The best shape of cluster for the Hubbard model with exchange on a chain with triangles, four-rings and three sites per cell at n = 1/2

Spin-½ electrons move on an infinite one-dimensional lattice with sites A, B and C in each cell. Each cell's bonds, with the far end's cell offset in brackets, are of three types:
  α: A–B, B–C
  β: A–C
  γ: B–A(1), C–B(1)
Coordination numbers are 3 for A and C, and 4 for B.

  H = Σ_bonds [−t T_ij + J S_i·S_j] + Σ_sites U d_i,

with T_ij = Σ_σ (c†_iσ c_jσ + h.c.), n_i = n_i↑ + n_i↓, d_i = n_i↑ n_i↓ and S_i the spin at i. Here t = 1, J = 2 and U = 12. There are n = 1/2 electrons per site, or 3/2 per cell, and e is the ground-state energy per site.

Which of these clusters of six sites gives the highest lower bound on e? Sites are named by position, so B1 is site B of cell 1.
  (a) B0 C0 B1 A2 C2 B3
  (b) B0 A1 C1 A2 B2 A3
  (c) A0 B0 A1 B1 A2 C2
  (d) B0 C0 A1 C1 A2 B2
  (e) A0 B0 C0 B1 A2 B2
  (f) A0 C0 A1 B1 C1 A2
  (g) B0 C0 A1 B1 C1 B2
  (h) B0 C0 A1 B1 C1 A2
  (i) A0 B0 C0 A1 B1 C1

Bounds are rounded outwards (lower ones down, upper ones up). Gaps come from the printed numbers.

Averaging a ground state over the lattice's symmetries keeps its energy and gives equivalent terms equal means. The equivalent sites are A ~ C. So if a cluster operator h has the same total coefficient, for each type of term, as one cell of H − μ Σ n_i, then 3e − 1.5μ = ⟨h⟩, which is at least the lowest level λ of h over all sectors of particle number and Sᶻ. Each bound has its own best μ, and a cluster's means refer to a mixture of the lowest states of h with the right density. A cell has two α bonds, one β bond and two γ bonds, so with the sites numbered as listed, equal weights are:
cluster | bonds | shape | weight of a bond (α, β, γ) | of a site (A, B)
(a) | α 12, β 45, γ 23 34 56 | path | 2, 1, 2/3 | 2/3, 1/3
(b) | α 45, β 23, γ 12 35 56 | tree | 2, 1, 2/3 | 1/2, 1/2
(c) | α 12 34, β 56, γ 23 45 | path | 1, 1, 1 | 1/2, 1/2
(d) | α 12 56, β 34, γ 13 46 | path | 1, 1, 1 | 1/2, 1/2
(e) | α 12 23 56, β 13, γ 34 45 | triangle, three dangling sites | 2/3, 1, 1 | 2/3, 1/3
(f) | α 34 45, β 12 35, γ 24 46 | triangle, three dangling sites | 1, 1/2, 1 | 2/5, 1
(g) | α 12 34 45, β 35, γ 13 24 56 | triangle, 4-ring, one dangling site | 2/3, 1, 2/3 | 2/3, 1/3
(h) | α 12 34 45, β 35, γ 13 24 46 | triangle, 4-ring, one dangling site | 2/3, 1, 2/3 | 1/2, 1/2
(i) | α 12 23 45 56, β 13 46, γ 24 35 | two triangles, 4-ring | 1/2, 1/2, 1 | 1/2, 1/2

Upper bounds come from trial states. Uncorrelated sites, filled at random so as to minimize just the on-site terms, have energy 0. A Hartree–Fock state in a quadrupled cell (local spins up to 0.40, hardly any net spin, densities that differ by up to 0.58 on equivalent sites) gives e ≤ −0.8736. Matrix-product states of bond dimension 16, 40 and 100 give e ≤ −1.2520, −1.2637 and −1.2658. A gap is the distance from a lower bound to −1.2658, relative to the energy 1.2658 gained over the uncorrelated sites.

Each bound is at its best μ. N lists the particle numbers in one optimal mixture, with uncertified probabilities.
cluster | equal weights | optimized weights | gap | N | seconds
(a) | −1.9936 | −1.6251 | 28% | 2 (0.176), 3 (0.567), 4 (0.257) | 0.7
(b) | −2.0172 | −1.6067 | 27% | 2 (0.146), 3 (0.709), 4 (0.145) | 0.8
(c) | −1.6480 | −1.5906 | 26% | 2 (0.183), 3 (0.634), 4 (0.183) | 0.6
(d) | −1.6480 | −1.6180 | 28% | 2 (0.50), 4 (0.50) | 0.4
(e) | −1.6282 | −1.5616 | 23% | 2 (0.155), 3 (0.653), 4 (0.192) | 0.7
(f) | −1.5360 | −1.4646 | 16% | 2 (0.29), 3 (0.65), 4 (0.04), 5 (0.02) | 0.7
(g) | −1.4717 | −1.4237 | 12% | 2 (0.16), 3 (0.63), 4 (0.21) | 0.8
(h) | −1.4929 | −1.3960 | 10% | 2 (0.125), 3 (0.750), 4 (0.125) | 0.9
(i) | −1.4465 | −1.3789 | 8.9% | 2 (0.35), 3 (0.30), 4 (0.35) | 0.4

Cluster (i) is best either way. Here a cluster with more bonds always gives the better optimized bound. Reweighting helps (b) most, by 0.4105.

The weights of (a), at μ = −2.74, round to
  h = −2 T_12 − T_45 − 0.72 T_23 − 0.94 T_34 − 0.34 T_56 + 4 S_1·S_2 + 2 S_4·S_5 + 1.77 S_2·S_3 + 1.61 S_3·S_4 + 0.62 S_5·S_6 + 11.47 d_2 + 7.5 d_4 + 5.03 d_5 + 6.66 d_1 + 4.41 d_3 + 0.93 d_6 + 2.95 n_2 + 1.47 n_4 + 1.06 n_5 + 1.61 n_1 + 0.94 n_3 + 0.19 n_6.
With 0, 1, 2, … electrons the lowest levels are about 0.00, −0.36, −0.767, −0.765, −0.763, −0.29, 0.65, 2.32, 8.02, 15.91, 25.39, 37.38, 52.44. The proved minimum gives e ≥ [−0.7672 − 2.74 × 1.5]/3 ≥ −1.6258. A separate certificate, not shown, has less rounded coefficients, and its own minimum over all particle numbers gives −1.6251.

The weights of (h), at μ = −1.12, round to
  h = −0.79 T_12 − 0.75 T_34 − 0.46 T_45 − T_35 − 0.69 T_13 − 0.84 T_24 − 0.47 T_46 + 1.1 S_1·S_2 + 1.83 S_3·S_4 + 1.07 S_4·S_5 + 2 S_3·S_5 + 1.29 S_1·S_3 + 1.44 S_2·S_4 + 1.27 S_4·S_6 + 6.6 d_2 + 9.7 d_3 + 6.72 d_5 + 0.98 d_6 + 4.71 d_1 + 7.29 d_4 + 0.48 n_2 + 1.16 n_3 + 0.43 n_5 + 0.17 n_6 + 0.34 n_1 + 0.78 n_4.
The levels are about 0.00, −1.21, −2.504, −2.507, −2.513, −2.40, −1.74, 0.28, 5.79, 13.89, 21.59, 31.40, 42.72. The proved minimum gives e ≥ [−2.5129 − 1.12 × 1.5]/3 ≥ −1.3977. A separate certificate with less rounded coefficients gives −1.3960.

For (i), at μ = −1.29, h is the sum over rows of the coefficient times the average of the operators.
operators | equal share | mean at equal shares (uncertified) | optimized coefficient, rounded
T_ij on α bonds, total −2:
  T_12, T_56 | 1/2 | 0.57 | −0.99
  T_23, T_45 | 1/2 | 0.56 | −1.01
d_i on A and C, total 24:
  d_1, d_6 | 1/2 | 0.002 | 9.22
  d_3, d_4 | 1/2 | 0.01 | 14.78
S_i·S_j on α bonds, total 4:
  S_1·S_2, S_5·S_6 | 1/2 | −0.05 | 1.66
  S_2·S_3, S_4·S_5 | 1/2 | −0.15 | 2.34
n_i on A and C, total 2.58:
  n_1, n_6 | 1/2 | 0.21 | 0.56
  n_3, n_4 | 1/2 | 0.64 | 2.02
The terms that leave no choice add −(T_13 + T_46)/2 − 2(T_24 + T_35)/2 + 12(d_2 + d_5)/2 + 2(S_1·S_3 + S_4·S_6)/2 + 4(S_2·S_4 + S_3·S_5)/2 + 1.29(n_2 + n_5)/2.
The levels are about 0.00, −1.06, −2.201, −2.201, −2.202, −1.52, −0.96, 4.13, 9.15, 17.31, 25.23, 34.47, 43.74. The proved minimum gives e ≥ [−2.2023 − 1.29 × 1.5]/3 = −1.3791. A separate certificate with less rounded coefficients gives −1.3789. Equal weights let ⟨n_3⟩ exceed ⟨n_1⟩ by 0.43, and the optimum brings both to about 0.47.

The gap 0.1131 of (i) splits among the terms of H by the difference of their uncertified means:
term | coefficient per site | mean in the bound | in the best trial state | part of the gap
T_ij on α bonds | −2/3 | 0.71310 | 0.78002 | −0.045
T_ij on β bonds | −1/3 | 0.67917 | 0.72037 | −0.014
T_ij on γ bonds | −2/3 | 0.59906 | 0.42470 | 0.116
d_i on A and C | 8 | 0.00678 | 0.00613 | −0.005
d_i on B | 4 | 0.01123 | 0.00954 | −0.007
S_i·S_j on α bonds | 4/3 | −0.12016 | −0.13466 | −0.019
S_i·S_j on β bonds | 2/3 | −0.07903 | −0.09315 | −0.009
S_i·S_j on γ bonds | 4/3 | −0.12299 | −0.05115 | 0.096

Two shapes can share H, each adding its own λ. Pairing (i) with (h) gives −1.3736, and pairing it with (a), (b), (c), (d), (e), (f) or (g) gains nothing at this precision.

Result: −1.3736 ≤ e ≤ −1.2658, a gap of 8.5%. The lower bound comes from pairing (i) with (h), by a separate certificate that is not shown. The best mean-field energy found, −0.8736, is too high by 0.3922 to 0.5000.

With U and J set to zero, the optimized bounds become (a) −1.5878, (b) −1.5776, (c) −1.5601, (d) −1.5839, (e) −1.5350, (f) −1.4696, (g) −1.4101, (h) −1.3869 and (i) −1.3539, so the lead is unchanged.